Which orbitals need the T2′ condition

Example 1: FeCl⁺ (singlet), in 6-31G

FeCl⁺. Its nuclei are fixed at these points, in Å:
Fe 0 0 −0.822
Cl 0 0 1.258
We keep 14 electrons in 26 localized RHF/6-31G orbitals, and freeze 28 core electrons. Filled in Hartree–Fock: 1 = dx²−y²(Fe), 2 = dyz(Fe), 3 = dxz(Fe), 4 = σ(Fe–Cl), 5 = s(Cl), 6 = px(Cl), 7 = py(Cl). Empty: 8 = sd(Fe), 9 = dxy(Fe), 10 = σ*(Fe–Cl). Outer (empty, and beyond the valence shells): 11–22 = s, px, py, pz, px′, py′, pz′, dxy, dyz, dz², dxz, dx²−y² on Fe; 23–26 = s, px, py, pz on Cl.

H is the Hamiltonian in these orbitals, defined by its integrals rounded to doubles, and E₀ is its lowest singlet energy, in this finite basis and not the continuum. Energies are in millihartree, measured from the Hartree–Fock energy, rounded to −1721.32340 hartree. Hartree–Fock means the solution that our iterations reach, which need not be the lowest. Bounds are proved, rounding errors included, and other numbers are only computed. The bounds are rounded outwards, and the windows between them come from the printed numbers, as do percentages. A solve can stop short of its optimum, usually by under 0.1 millihartree, so two solves of the same program can differ slightly.

A lower bound L comes from a semidefinite program that writes H − L as a sum of squares, plus terms that vanish at this electron number and spin. The P, Q and G conditions supply the squares O†O in which O is a sum of terms a_p a_q (P), of terms a†_p a†_q (Q), or of terms a†_p a_q and a constant (G). The T2′ condition supplies (C + u)†(C + u) + (C + v)(C + v)†, whose three-body parts cancel. Here C is a sum of cubic terms a†_p a_q a_r, and u and v are sums of single annihilators. We use the doublet part of T2′, in which C has spin ½ and is a sum of terms E_pq a_r, where E_pq = a†_p↑ a_q↑ + a†_p↓ a_q↓. The dual program minimizes the energy over one- and two-electron density matrices that give the vanishing terms a zero mean and no allowed square a negative one. No real state need have these relaxed density matrices. A square's mean is a quadratic form in its coefficients, so each condition says that this form's matrix has no negative eigenvalue. To write it, we normal-order the terms with respect to Hartree–Fock, and count distinct products of spin-orbital operators as orthonormal.

An upper bound comes from a trial state, for which we try two or more choices of orbitals and starting point, suggested by a rough solve with T2′, and keep the most promising. Apart from the bound, we compute the state's second-order perturbation correction, from a random sample of its terms if there are too many to sum.

A selected-CI trial state of about 1 million determinants in natural orbitals gives E₀ ≤ −170.6, and second-order perturbation theory would lower its energy by 2.6. P, Q and G give E₀ ≥ −299.2, so the window between the bounds is 128.6 wide.

The whole T2′ matrix has rows for 26³ = 17576 index triples pqr. It gives E₀ ≥ −199.2, a window of 28.6. To see which orbitals it needs, we now allow only the triples with all three indices in a set A, and let u and v range over all orbitals. Each round tries adding each group of orbitals to A, and also loosening the rule so that a triple needs one index fewer in A, and keeps the change that gains most per new triple. Where two tries are the same up to symmetry, we may solve just one. We stop once we have 94% of the whole matrix's gain or 70% of its triples, or when only one group is left. A group's change in occupation is the sum of |occupation − Hartree–Fock occupation| over its orbitals.
group | orbitals | change in occupation in the trial state | in the relaxed density matrices of P, Q and G
dx²−y²(Fe) | 1 | 0.969 | 0.708
dyz(Fe) | 2 | 0.827 | 0.795
dxz(Fe) | 3 | 1.003 | 0.797
σ(Fe–Cl) | 4, 10 | 0.310 | 0.322
s(Cl) | 5 | 0.017 | 0.026
px(Cl) | 6 | 0.137 | 0.190
py(Cl) | 7 | 0.122 | 0.190
sd(Fe) | 8 | 0.901 | 1.053
dxy(Fe) | 9 | 1.860 | 1.299
outer(Fe) | 11–22 | 0.059 | 0.091
outer(Cl) | 23–26 | 0.037 | 0.058

Before trying a change, we find the lowest and the fifth-lowest eigenvalue of the enlarged T2′ matrix at the present relaxed density matrices, in thousandths. A negative eigenvalue is a violation, and any above −0.05 is shown as 0.

We start with dxz(Fe) and dxy(Fe), where the trial state changes the occupations most. That allows 2³ = 8 triples and gives E₀ ≥ −299.2, a window of 128.6.

Round 1, with A = {3, 9}.
change | new triples | lowest eigenvalue | fifth
dx²−y²(Fe) | 19 | −12.8 | 0
dyz(Fe) | 19 | 0 | 0
σ(Fe–Cl) | 56 | 0 | 0
s(Cl) | 19 | 0 | 0
px(Cl) | 19 | 0 | 0
py(Cl) | 19 | 0 | 0
sd(Fe) | 19 | 0 | 0
outer(Fe) | 2736 | −1.0 | −0.3
outer(Cl) | 208 | 0 | 0
looser rule | 288 | −183.2 | 0
Gains (here and below, from the unrounded bounds), largest first: looser rule 6.2, outer(Fe) 0.30, dx²−y²(Fe) 0.00, dyz(Fe) 0.00, σ(Fe–Cl) 0.00, s(Cl) 0.00, px(Cl) 0.00, py(Cl) 0.00, sd(Fe) 0.00, outer(Cl) 0.00.
We loosen the rule to at least two indices in A, which allows 2³ + 3·2²·24 = 296 triples and gives E₀ ≥ −293.0, a window of 122.4.

Round 2, with A = {3, 9}.
change | new triples | lowest eigenvalue | fifth
dx²−y²(Fe) | 352 | −193.6 | −39.8
dyz(Fe) | 352 | −162.4 | −21.6
σ(Fe–Cl) | 824 | −18.5 | −4.2
s(Cl) | 352 | −2.0 | −0.4
px(Cl) | 352 | −39.5 | −6.9
py(Cl) | 352 | −14.4 | 0
sd(Fe) | 352 | −118.0 | −10.8
outer(Fe) | 9504 | −11.0 | −3.3
outer(Cl) | 2080 | −4.3 | −2.1
looser rule | 3456 | −168.9 | −68.3
Gains, largest first: looser rule 29.7, dx²−y²(Fe) 9.5, outer(Fe) 9.0, dyz(Fe) 7.7, sd(Fe) 3.1, σ(Fe–Cl) 2.2, px(Cl) 1.9, outer(Cl) 1.6, py(Cl) 0.51, s(Cl) 0.13.
We add dx²−y²(Fe), which allows 3³ + 3·3²·23 = 648 triples and gives E₀ ≥ −283.5, a window of 112.9.

Round 3, with A = {1, 3, 9}.
change | new triples | lowest eigenvalue | fifth
dyz(Fe) | 472 | −195.5 | −58.1
σ(Fe–Cl) | 1052 | −41.7 | −23.6
s(Cl) | 472 | −6.2 | −1.0
px(Cl) | 472 | −33.7 | −7.3
py(Cl) | 472 | −34.7 | −17.9
sd(Fe) | 472 | −183.0 | −35.7
outer(Fe) | 10152 | −12.5 | −6.4
outer(Cl) | 2488 | −7.1 | −3.4
looser rule | 4761 | −172.2 | −75.6
Gains, largest first: looser rule 33.7, dyz(Fe) 15.2, outer(Fe) 14.0, sd(Fe) 11.3, σ(Fe–Cl) 8.3, outer(Cl) 2.3, px(Cl) 2.1, py(Cl) 2.1, s(Cl) 0.47.
We add dyz(Fe), which allows 4³ + 3·4²·22 = 1120 triples and gives E₀ ≥ −268.2, a window of 97.6.

Round 4, with A = {1–3, 9}.
change | new triples | lowest eigenvalue | fifth
σ(Fe–Cl) | 1256 | −32.2 | −24.1
s(Cl) | 580 | −3.6 | −2.1
px(Cl) | 580 | −22.2 | −10.0
py(Cl) | 580 | −22.1 | −10.0
sd(Fe) | 580 | −53.8 | −19.8
outer(Fe) | 10656 | −14.8 | −11.9
outer(Cl) | 2848 | −7.4 | −4.7
looser rule | 5808 | −72.3 | −42.0
Gains, largest first: looser rule 31.8, outer(Fe) 18.7, σ(Fe–Cl) 16.5, sd(Fe) 16.1, outer(Cl) 4.0, px(Cl) 2.8, py(Cl) 2.8, s(Cl) 0.93.
We add sd(Fe), which allows 5³ + 3·5²·21 = 1700 triples and gives E₀ ≥ −252.1, a window of 81.5.

Round 5, with A = {1–3, 8, 9}.
change | new triples | lowest eigenvalue | fifth
σ(Fe–Cl) | 1436 | −33.6 | −16.6
s(Cl) | 676 | −5.2 | −2.7
px(Cl) | 676 | −19.2 | −9.7
py(Cl) | 676 | −19.1 | −9.8
outer(Fe) | 11016 | −17.0 | −11.4
outer(Cl) | 3160 | −8.8 | −5.5
looser rule | 6615 | −39.7 | −27.5
Gains, largest first: looser rule 27.1, outer(Fe) 17.9, σ(Fe–Cl) 17.6, outer(Cl) 5.7, px(Cl) 4.3, py(Cl) 4.3, s(Cl) 1.7.
We add σ(Fe–Cl), which allows 7³ + 3·7²·19 = 3136 triples and gives E₀ ≥ −234.5, a window of 63.9.

Round 6, with A = {1–4, 8–10}.
change | new triples | lowest eigenvalue | fifth
s(Cl) | 832 | −3.3 | −2.6
px(Cl) | 832 | −15.6 | −6.8
py(Cl) | 832 | −15.6 | −6.8
outer(Fe) | 11304 | −9.4 | −7.5
outer(Cl) | 3640 | −7.9 | −4.6
looser rule | 7581 | −22.6 | −15.9
Gains, largest first: looser rule 22.0, outer(Fe) 17.2, outer(Cl) 9.9, px(Cl) 5.8, py(Cl) 5.8, s(Cl) 3.4.
We add px(Cl), which allows 8³ + 3·8²·18 = 3968 triples and gives E₀ ≥ −228.7, a window of 58.1.

Round 7, with A = {1–4, 6, 8–10}.
change | new triples | lowest eigenvalue | fifth
s(Cl) | 892 | −3.5 | −2.8
py(Cl) | 892 | −6.6 | −4.9
outer(Fe) | 11232 | −7.9 | −6.9
outer(Cl) | 3808 | −8.0 | −5.2
looser rule | 7776 | −11.4 | −9.0
Gains, largest first: looser rule 20.6, outer(Fe) 15.9, outer(Cl) 10.6, py(Cl) 7.1, s(Cl) 4.6.
We add py(Cl), which allows 9³ + 3·9²·17 = 4860 triples and gives E₀ ≥ −221.6, a window of 51.0.

Round 8, with A = {1–4, 6–10}.
change | new triples | lowest eigenvalue | fifth
s(Cl) | 940 | −4.0 | −2.6
outer(Fe) | 11016 | −6.1 | −5.5
outer(Cl) | 3928 | −8.0 | −4.2
looser rule | 7803 | −9.6 | −6.0
Gains, largest first: looser rule 18.2, outer(Fe) 14.0, outer(Cl) 10.8, s(Cl) 8.8.
We add s(Cl), which allows 10³ + 3·10²·16 = 5800 triples and gives E₀ ≥ −212.8, a window of 42.2.

Round 9, with A = {1–10}.
change | new triples | lowest eigenvalue | fifth
outer(Fe) | 10656 | −6.0 | −5.2
outer(Cl) | 4000 | −4.0 | −2.3
looser rule | 7680 | −6.2 | −5.4
Gains, largest first: looser rule 12.6, outer(Fe) 11.4, outer(Cl) 6.9.
We add outer(Cl), which allows 14³ + 3·14²·12 = 9800 triples and gives E₀ ≥ −205.9, a window of 35.3.

So 56% of the triples gain 93.3 of the possible 100.0, or 93%.

Example 2: dichlorosilylene with its Cl1–Si and Si–Cl3 bonds stretched to 2.35 Å, in 6-31G

The definitions and methods carry over from above, with every symbol now referring to this example.

Dichlorosilylene (Cl₂Si, SMILES Cl[Si]Cl, with its heavy atoms numbered from the left), with its Cl1–Si and Si–Cl3 bonds stretched from 2.05 to 2.35 Å. Its nuclei are fixed at these points, in Å:
Cl1 0 −1.814 0.436
Si 0 0 −1.058
Cl3 0 1.814 0.436
We keep 18 electrons in 24 localized RHF/6-31G orbitals, and freeze 30 core electrons. Filled in Hartree–Fock: 1 = s(Cl1), 2 = px(Cl1), 3 = p(Cl1), 4 = σ(Cl1–Si), 5 = s(Si), 6 = σ(Si–Cl3), 7 = s(Cl3), 8 = px(Cl3), 9 = p(Cl3). Empty: 10 = σ*(Cl1–Si), 11 = px(Si), 12 = σ*(Si–Cl3). Outer (empty, and beyond the valence shells): 13–16 = s, px, py, pz on Cl1; 17–20 = s, px, py, pz on Si; 21–24 = s, px, py, pz on Cl3.

Energies are in millihartree, measured from the Hartree–Fock energy, rounded to −1207.86117 hartree.

A selected-CI trial state of about 2 million determinants in localized orbitals gives E₀ ≤ −157.5, and second-order perturbation theory would lower its energy by 0.59. P, Q and G give E₀ ≥ −204.1, so the window between the bounds is 46.6 wide.

The whole T2′ matrix has rows for 24³ = 13824 index triples pqr. It gives E₀ ≥ −160.0, a window of 2.5. To see which orbitals it needs, we now allow only the triples with all three indices in a set A, and let u and v range over all orbitals.
group | orbitals | change in occupation in the trial state | in the relaxed density matrices of P, Q and G
s(Cl1) | 1 | 0.012 | 0.018
px(Cl1) | 2 | 0.030 | 0.049
p(Cl1) | 3 | 0.018 | 0.032
σ(Cl1–Si) | 4, 10 | 0.094 | 0.130
s(Si) | 5 | 0.072 | 0.101
σ(Si–Cl3) | 6, 12 | 0.094 | 0.130
s(Cl3) | 7 | 0.012 | 0.018
px(Cl3) | 8 | 0.030 | 0.049
p(Cl3) | 9 | 0.018 | 0.032
px(Si) | 11 | 0.070 | 0.124
outer(Cl1) | 13–16 | 0.036 | 0.051
outer(Si) | 17–20 | 0.016 | 0.030
outer(Cl3) | 21–24 | 0.036 | 0.051

We also find the excess pair energy: how much lower the relaxed density matrices put the mean of H's double excitations ij → ab, from occupied to empty orbitals, than the trial state does. It counts the excitations whose four indices would contain an allowed triple for the first time. We leave it out where it is negligible for every change, and altogether if the relaxed one-electron density matrix, with either none or all of the triples, is far from the trial state's.

We start with σ(Cl1–Si) and σ(Si–Cl3), where the trial state changes the occupations most. That allows 4³ = 64 triples and gives E₀ ≥ −204.1, a window of 46.6.

Round 1, with A = {4, 6, 10, 12}.
change | new triples | lowest eigenvalue | fifth | excess pair energy
s(Cl1) | 61 | −1.1 | 0 | 1.1
px(Cl1) | 61 | −0.5 | 0 | 1.8
p(Cl1) | 61 | −2.1 | −0.8 | 0.6
s(Si) | 61 | −4.8 | −2.9 | 5.6
s(Cl3) | 61 | −1.2 | 0 | 1.1
px(Cl3) | 61 | −0.5 | 0 | 1.8
p(Cl3) | 61 | −2.1 | −0.8 | 0.6
px(Si) | 61 | −0.5 | 0 | 3.5
outer(Cl1) | 448 | −1.7 | −0.6 | 3.1
outer(Si) | 448 | −1.5 | 0 | 2.3
outer(Cl3) | 448 | −1.7 | −0.6 | 3.1
looser rule | 960 | −9.4 | −6.8 | 11.8
Gains (here and below, from the unrounded bounds), largest first: looser rule 1.1, s(Si) 0.26, outer(Cl1) 0.08, outer(Cl3) 0.08, outer(Si) 0.04, p(Cl1) 0.03, p(Cl3) 0.03, s(Cl1) 0.02, s(Cl3) 0.02, px(Cl1) 0.01, px(Cl3) 0.01, px(Si) 0.01.
We add s(Si), which allows 5³ = 125 triples and gives E₀ ≥ −203.8, a window of 46.3.

Round 2, with A = {4–6, 10, 12}.
change | new triples | lowest eigenvalue | fifth | excess pair energy
s(Cl1) | 91 | −2.6 | −0.7 | 1.1
px(Cl1) | 91 | −1.2 | −0.1 | 1.9
p(Cl1) | 91 | −3.0 | −1.5 | 0.9
s(Cl3) | 91 | −2.6 | −0.7 | 1.1
px(Cl3) | 91 | −1.2 | −0.1 | 1.9
p(Cl3) | 91 | −3.0 | −1.5 | 0.9
px(Si) | 91 | −8.0 | −2.5 | 5.1
outer(Cl1) | 604 | −3.9 | −2.1 | 3.1
outer(Si) | 604 | −3.6 | −2.0 | 2.6
outer(Cl3) | 604 | −3.9 | −2.1 | 3.1
looser rule | 1425 | −12.5 | −9.1 | 10.7
Gains, largest first: looser rule 4.9, outer(Si) 0.75, outer(Cl1) 0.69, outer(Cl3) 0.69, px(Si) 0.45, s(Cl1) 0.25, s(Cl3) 0.25, p(Cl1) 0.22, p(Cl3) 0.22, px(Cl1) 0.05, px(Cl3) 0.05.
We add px(Si), which allows 6³ = 216 triples and gives E₀ ≥ −203.4, a window of 45.9.

Round 3, with A = {4–6, 10–12}.
change | new triples | lowest eigenvalue | fifth | excess pair energy
s(Cl1) | 127 | −3.0 | −0.9 | 1.7
px(Cl1) | 127 | −4.8 | −2.6 | 1.5
p(Cl1) | 127 | −3.6 | −1.9 | 1.5
s(Cl3) | 127 | −3.0 | −0.9 | 1.7
px(Cl3) | 127 | −4.8 | −2.6 | 1.5
p(Cl3) | 127 | −3.6 | −1.9 | 1.5
outer(Cl1) | 784 | −5.9 | −2.3 | 3.2
outer(Si) | 784 | −10.2 | −2.8 | 3.0
outer(Cl3) | 784 | −5.9 | −2.3 | 3.2
looser rule | 1944 | −20.0 | −11.9 | 9.2
Gains, largest first: looser rule 9.5, outer(Si) 2.6, outer(Cl1) 1.2, outer(Cl3) 1.2, s(Cl1) 0.35, s(Cl3) 0.35, px(Cl1) 0.30, px(Cl3) 0.30, p(Cl1) 0.28, p(Cl3) 0.28.
We loosen the rule to at least two indices in A, which allows 6³ + 3·6²·18 = 2160 triples and gives E₀ ≥ −193.9, a window of 36.4.

Round 4, with A = {4–6, 10–12}.
change | new triples | lowest eigenvalue | fifth | excess pair energy
s(Cl1) | 682 | −3.5 | −2.1 | 3.5
px(Cl1) | 682 | −5.2 | −3.3 | 1.9
p(Cl1) | 682 | −4.3 | −2.4 | 2.0
s(Cl3) | 682 | −3.5 | −2.2 | 3.5
px(Cl3) | 682 | −5.2 | −3.3 | 1.9
p(Cl3) | 682 | −4.3 | −2.4 | 2.0
outer(Cl1) | 3040 | −8.2 | −5.6 | 8.5
outer(Si) | 3040 | −6.8 | −2.8 | 1.9
outer(Cl3) | 3040 | −8.2 | −5.6 | 8.5
looser rule | 5832 | −16.8 | −9.9 | 7.1
Gains, largest first: looser rule 19.8, outer(Cl1) 9.6, outer(Cl3) 9.6, outer(Si) 5.0, s(Cl1) 2.4, s(Cl3) 2.4, px(Cl1) 2.2, p(Cl1) 2.2, px(Cl3) 2.2, p(Cl3) 2.2.
We add s(Cl1), which allows 7³ + 3·7²·17 = 2842 triples and gives E₀ ≥ −191.5, a window of 34.0.

Round 5, with A = {1, 4–6, 10–12}.
change | new triples | lowest eigenvalue | fifth | excess pair energy
px(Cl1) | 742 | −5.4 | −3.2 | 3.0
p(Cl1) | 742 | −3.9 | −2.2 | 3.0
s(Cl3) | 742 | −3.5 | −2.1 | 3.5
px(Cl3) | 742 | −5.3 | −3.1 | 1.9
p(Cl3) | 742 | −4.3 | −2.3 | 2.1
outer(Cl1) | 3208 | −5.6 | −4.7 | 5.6
outer(Si) | 3208 | −6.5 | −2.5 | 1.7
outer(Cl3) | 3208 | −8.1 | −5.5 | 8.4
looser rule | 6069 | −14.6 | −9.0 | 7.4
Gains, largest first: looser rule 20.5, outer(Cl3) 9.7, outer(Cl1) 9.2, outer(Si) 5.1, p(Cl1) 3.4, px(Cl1) 3.3, s(Cl3) 2.4, px(Cl3) 2.3, p(Cl3) 2.3.
We add p(Cl1), which allows 8³ + 3·8²·16 = 3584 triples and gives E₀ ≥ −188.1, a window of 30.6.

Round 6, with A = {1, 3–6, 10–12}.
change | new triples | lowest eigenvalue | fifth | excess pair energy
px(Cl1) | 790 | −4.8 | −3.3 | 3.7
s(Cl3) | 790 | −3.5 | −2.1 | 3.5
px(Cl3) | 790 | −5.1 | −3.2 | 1.9
p(Cl3) | 790 | −4.5 | −2.3 | 2.1
outer(Cl1) | 3328 | −5.2 | −3.3 | 3.7
outer(Si) | 3328 | −6.1 | −2.3 | 1.5
outer(Cl3) | 3328 | −7.9 | −5.3 | 8.2
looser rule | 6144 | −12.9 | −8.1 | 6.5
Gains, largest first: looser rule 19.2, outer(Cl3) 9.7, outer(Cl1) 8.1, px(Cl1) 6.3, outer(Si) 4.9, s(Cl3) 2.6, p(Cl3) 2.5, px(Cl3) 2.4.
We add px(Cl1), which allows 9³ + 3·9²·15 = 4374 triples and gives E₀ ≥ −181.8, a window of 24.3.

Round 7, with A = {1–6, 10–12}.
change | new triples | lowest eigenvalue | fifth | excess pair energy
s(Cl3) | 826 | −3.3 | −1.9 | 3.5
px(Cl3) | 826 | −4.6 | −2.4 | 2.0
p(Cl3) | 826 | −4.8 | −2.1 | 2.2
outer(Cl1) | 3400 | −3.1 | −2.1 | 0.6
outer(Si) | 3400 | −5.3 | −2.1 | 1.1
outer(Cl3) | 3400 | −7.7 | −4.8 | 8.1
looser rule | 6075 | −10.6 | −6.9 | 4.0
Gains, largest first: looser rule 15.3, outer(Cl3) 9.4, outer(Cl1) 5.2, outer(Si) 4.6, p(Cl3) 2.7, s(Cl3) 2.6, px(Cl3) 2.6.
We add p(Cl3), which allows 10³ + 3·10²·14 = 5200 triples and gives E₀ ≥ −179.1, a window of 21.6.

Round 8, with A = {1–6, 9–12}.
change | new triples | lowest eigenvalue | fifth | excess pair energy
s(Cl3) | 850 | −3.4 | −2.0 | 4.2
px(Cl3) | 850 | −4.2 | −2.6 | 2.4
outer(Cl1) | 3424 | −3.0 | −1.9 | 0.2
outer(Si) | 3424 | −4.7 | −1.7 | 0.8
outer(Cl3) | 3424 | −7.0 | −4.3 | 6.6
looser rule | 5880 | −8.5 | −5.4 | 4.4
Gains, largest first: looser rule 14.6, outer(Cl3) 9.4, outer(Cl1) 4.8, outer(Si) 4.2, s(Cl3) 3.8, px(Cl3) 3.4.
We add s(Cl3), which allows 11³ + 3·11²·13 = 6050 triples and gives E₀ ≥ −175.3, a window of 17.8.

Round 9, with A = {1–7, 9–12}.
change | new triples | lowest eigenvalue | fifth | excess pair energy
px(Cl3) | 862 | −3.8 | −2.2 | 3.8
outer(Cl1) | 3400 | −2.9 | −1.8 | 0.2
outer(Si) | 3400 | −4.3 | −1.5 | 0.5
outer(Cl3) | 3400 | −4.0 | −2.9 | 3.2
looser rule | 5577 | −6.9 | −3.8 | 3.0
Gains, largest first: looser rule 13.1, outer(Cl3) 7.4, px(Cl3) 6.7, outer(Cl1) 4.6, outer(Si) 4.0.
We add px(Cl3), which allows 12³ + 3·12²·12 = 6912 triples and gives E₀ ≥ −168.5, a window of 11.0.

Round 10, with A = {1–12}.
change | new triples | lowest eigenvalue | fifth
outer(Cl1) | 3328 | −2.7 | −1.6
outer(Si) | 3328 | −3.3 | −1.1
outer(Cl3) | 3328 | −2.7 | −1.6
looser rule | 5184 | −3.9 | −2.5
Gains, largest first: looser rule 8.3, outer(Cl1) 4.1, outer(Cl3) 4.1, outer(Si) 3.2.
We loosen the rule to at least one index in A, which allows 24³ − 12³ = 12096 triples and gives E₀ ≥ −160.2, a window of 2.7.

So 88% of the triples gain 43.9 of the possible 44.1, or 100%.

Example 3: dichlorine monoxide with its Cl1–O–Cl3 angle at 140°, in 6-31G

The definitions and methods carry over from above, with every symbol now referring to this example.

Dichlorine monoxide (Cl₂O, SMILES ClOCl, with its heavy atoms numbered from the left), with its Cl1–O–Cl3 angle set to 140°. Its nuclei are fixed at these points, in Å:
Cl1 0 −1.589 0.11
O 0 0 −0.468
Cl3 0 1.589 0.11
We keep 20 electrons in 24 localized RHF/6-31G orbitals, and freeze 22 core electrons. Filled in Hartree–Fock: 1 = s(Cl1), 2 = p(Cl1), 3 = px(Cl1), 4 = σ(Cl1–O), 5 = sp(O), 6 = px(O), 7 = σ(O–Cl3), 8 = s(Cl3), 9 = p(Cl3), 10 = px(Cl3). Empty: 11 = σ*(Cl1–O), 12 = σ*(O–Cl3). Outer (empty, and beyond the valence shells): 13–16 = s, px, py, pz on Cl1; 17–20 = s, px, py, pz on O; 21–24 = s, px, py, pz on Cl3.

Energies are in millihartree, measured from the Hartree–Fock energy, rounded to −993.57048 hartree.

A selected-CI trial state of about 1 million determinants in localized orbitals gives E₀ ≤ −238.8, and second-order perturbation theory would lower its energy by 1.2. P, Q and G give E₀ ≥ −306.8, so the window between the bounds is 68.0 wide.

The whole T2′ matrix has rows for 24³ = 13824 index triples pqr. It gives E₀ ≥ −242.3, a window of 3.5. To see which orbitals it needs, we now allow only the triples with all three indices in a set A, and let u and v range over all orbitals.
group | orbitals | change in occupation in the trial state | in the relaxed density matrices of P, Q and G
filled(Cl1) | 1–3 | 0.047 | 0.106
σ(Cl1–O) | 4, 11 | 0.147 | 0.238
filled(O) | 5, 6 | 0.053 | 0.128
σ(O–Cl3) | 7, 12 | 0.147 | 0.238
filled(Cl3) | 8–10 | 0.047 | 0.106
outer(Cl1) | 13–16 | 0.031 | 0.052
outer(O) | 17–20 | 0.041 | 0.058
outer(Cl3) | 21–24 | 0.031 | 0.052

We also find the excess pair energy: how much lower the relaxed density matrices put the mean of H's double excitations ij → ab, from occupied to empty orbitals, than the trial state does. It counts the excitations whose four indices would contain an allowed triple for the first time. We leave it out where it is negligible for every change, and altogether if the relaxed one-electron density matrix, with either none or all of the triples, is far from the trial state's.

We start with σ(Cl1–O) and σ(O–Cl3), where the trial state changes the occupations most. That allows 4³ = 64 triples and gives E₀ ≥ −306.8, a window of 68.0.

Round 1, with A = {4, 7, 11, 12}.
change | new triples | lowest eigenvalue | fifth | excess pair energy
filled(Cl1) | 279 | −3.2 | −0.7 | 6.6
filled(O) | 152 | −3.6 | −0.9 | 4.9
filled(Cl3) | 279 | −3.2 | −0.7 | 6.6
outer(Cl1) | 448 | −1.3 | −0.2 | 3.6
outer(O) | 448 | −2.8 | −1.0 | 9.8
outer(Cl3) | 448 | −1.3 | −0.2 | 3.6
looser rule | 960 | −9.8 | −5.8 | 15.6
Gains (here and below, from the unrounded bounds), largest first: looser rule 2.7, outer(O) 0.71, filled(O) 0.37, filled(Cl1) 0.17, filled(Cl3) 0.17, outer(Cl1) 0.04, outer(Cl3) 0.04.
We loosen the rule to at least two indices in A, which allows 4³ + 3·4²·20 = 1024 triples and gives E₀ ≥ −304.1, a window of 65.3.

Round 2, with A = {4, 7, 11, 12}.
change | new triples | lowest eigenvalue | fifth | excess pair energy
filled(Cl1) | 1818 | −8.7 | −6.2 | 12.8
filled(O) | 1136 | −9.2 | −6.2 | 11.9
filled(Cl3) | 1818 | −8.7 | −6.2 | 12.8
outer(Cl1) | 2560 | −8.8 | −5.0 | 10.2
outer(O) | 2560 | −9.1 | −5.1 | 15.5
outer(Cl3) | 2560 | −8.8 | −5.0 | 10.2
looser rule | 4800 | −20.5 | −10.5 | 15.2
Gains, largest first: looser rule 29.8, filled(O) 14.7, outer(O) 14.4, filled(Cl1) 11.9, filled(Cl3) 11.9, outer(Cl1) 8.5, outer(Cl3) 8.5.
We add filled(O), which allows 6³ + 3·6²·18 = 2160 triples and gives E₀ ≥ −289.4, a window of 50.6.

Round 3, with A = {4–7, 11, 12}.
change | new triples | lowest eigenvalue | fifth | excess pair energy
filled(Cl1) | 2214 | −10.3 | −5.9 | 13.2
filled(Cl3) | 2214 | −10.3 | −5.9 | 13.2
outer(Cl1) | 3040 | −9.0 | −5.5 | 10.0
outer(O) | 3040 | −5.2 | −4.4 | 7.0
outer(Cl3) | 3040 | −9.0 | −5.5 | 10.0
looser rule | 5832 | −14.8 | −9.7 | 12.2
Gains, largest first: looser rule 29.4, filled(Cl1) 15.8, filled(Cl3) 15.8, outer(O) 11.6, outer(Cl1) 11.3, outer(Cl3) 11.3.
We add filled(Cl1), which allows 9³ + 3·9²·15 = 4374 triples and gives E₀ ≥ −273.6, a window of 34.8.

Round 4, with A = {1–7, 11, 12}.
change | new triples | lowest eigenvalue | fifth | excess pair energy
filled(Cl3) | 2538 | −10.1 | −5.8 | 13.3
outer(Cl1) | 3400 | −3.5 | −1.9 | 0.7
outer(O) | 3400 | −4.7 | −3.1 | 3.7
outer(Cl3) | 3400 | −8.5 | −4.9 | 9.6
looser rule | 6075 | −9.6 | −6.4 | 6.7
Gains, largest first: looser rule 23.2, filled(Cl3) 16.8, outer(Cl3) 11.8, outer(O) 9.7, outer(Cl1) 7.0.
We add filled(Cl3), which allows 12³ + 3·12²·12 = 6912 triples and gives E₀ ≥ −256.8, a window of 18.0.

Round 5, with A = {1–12}.
change | new triples | lowest eigenvalue | fifth
outer(Cl1) | 3328 | −3.0 | −1.6
outer(O) | 3328 | −2.7 | −1.4
outer(Cl3) | 3328 | −3.0 | −1.6
looser rule | 5184 | −3.3 | −2.8
Gains, largest first: looser rule 14.2, outer(O) 6.9, outer(Cl1) 6.2, outer(Cl3) 6.2.
We loosen the rule to at least one index in A, which allows 24³ − 12³ = 12096 triples and gives E₀ ≥ −242.6, a window of 3.8.

So 88% of the triples gain 64.2 of the possible 64.5, or 100%.